Glauber dynamics of a lattice gas on the anisotropic honeycomb lattice

Every site of the anisotropic honeycomb lattice (each site has 2 zigzag bonds and 1 vertical bond) has a particle (●) or none (○). A configuration's weight has a factor 1/3 per zigzag bond with both ends occupied, 0 per vertical bond with both ends occupied and 3 per particle. At rate 1 each site is redrawn given the rest. Bound the generator's least nonzero decay rate Δ, for all large periodic systems whose sides are multiples of 6 cells.

All bounds and ranges are rounded outwards (lower limits down, upper ones up). The percentage width comes from the printed bounds.

Dobrushin's bound. A one-site difference between two coupled copies heals at rate 1. It spreads to a neighbour no faster than its influence, the total variation by which it changes that neighbour's law. So Δ ≥ 1 − Σ influence. Throughout, outside neighbours are treated as independent, even if shared or adjacent, which only adds cases. A site's law, as one neighbour (the partner) changes, with one row for each value of its odds:
other neighbours | odds ●:○ without the partner | P(●) if the partner is ●, ○ | influence
zigzag bond:
zigzag ●, vertical ● | 0:1 | 0, 0 | 0
zigzag ●, vertical ○ | 1:1 | 1/4, 1/2 | 1/4
zigzag ○, vertical ○ | 3:1 | 1/2, 3/4 | 1/4
vertical bond:
zigzag ●● | 1:3 | 0, 1/4 | 1/4
zigzag ●○ | 1:1 | 0, 1/2 | 1/2
zigzag ○○ | 3:1 | 0, 3/4 | 3/4
Here 1 − (2·1/4 + 1·3/4) is −1/4, so it fails.

Pairs. Minus the generator is a sum H of projectors hₓ = 1 − (conditional average over site x), which commute unless adjacent, so H² ≥ H + Σ{h,h′} over bonds. Also {h,h′} ≥ −c(h + h′), with c the two sites' maximal correlation given the rest. The largest distinct values:
bond | their odds without each other | joint weights | c²
zigzag | 1:1, 1:1 | [[1,3], [3,3]] | 6²/(4·6·4·6) = 1/16
vertical | 3:1, 3:1 | [[0,3], [3,1]] | 9²/(3·4·3·4) = 9/16
So the largest c on each bond equals the largest influence, and this gains nothing on Dobrushin.

Clusters. A semidefinite program shares the products in H² among the bonds and the connected sets of k sites, so that each set's Σb{h,h′} + Σah is ≥ 0 for every boundary. Then Δ ≥ 1 − Σa, summed over the sets that contain a site.
k | shapes | boundary cases | Δ ≥ (each a constant) | Δ ≥ (each a depends on the neighbours) | unknowns in the latter | seconds
2 | 2 | 11 | fails (≈ −0.25) | fails (≈ −0.0090) | 7 | 0.03
3 | 2 | 40 | fails (≈ −0.054) | 0.0711 | 30 | 0.09
4 | 5 | 127 | 0.0307 | 0.101 | 77 | 0.6
5 | 8 | 454 | 0.0627 | 0.110 | 207 | 6
Without the positive products of non-neighbours, k = 5 gives 0.0499.

Upper bound. Δ ≤ ⟨H²⟩/⟨H⟩ for any test function. Take Σεₓuₓ, with u = 1, 0 on ●, ○ and ε alternating in sign. With dₓ = hₓuₓ, the ratio is 1 + 2Σ_bonds Re(ε*ε′)⟨dd′⟩/Σ_sites |ε|²⟨d²⟩. Each average lies between its extremes over all boundary conditions of a surrounding patch:
patch | ⟨d²⟩ | ⟨dd′⟩ zigzag | ⟨dd′⟩ vertical | Δ ≤
6 sites (0.02 s) | 0.08 to 0.196 | 0.0089 to 0.0441 | 0.0562 to 0.0804 | 0.623
10 sites (0.03 s) | 0.082 to 0.166 | 0.0093 to 0.0371 | 0.0589 to 0.0791 | 0.534
14 sites (0.06 s) | 0.087 to 0.161 | 0.0097 to 0.0292 | 0.0627 to 0.0732 | 0.491
20 sites (2 s) | 0.115 to 0.155 | 0.013 to 0.0271 | 0.0648 to 0.0732 | 0.415
Per cell, the last is 1 + (−4·0.013 − 2·0.0648)/(2·0.155). So 0.110 ≤ Δ ≤ 0.415, a width of 73% of the upper bound.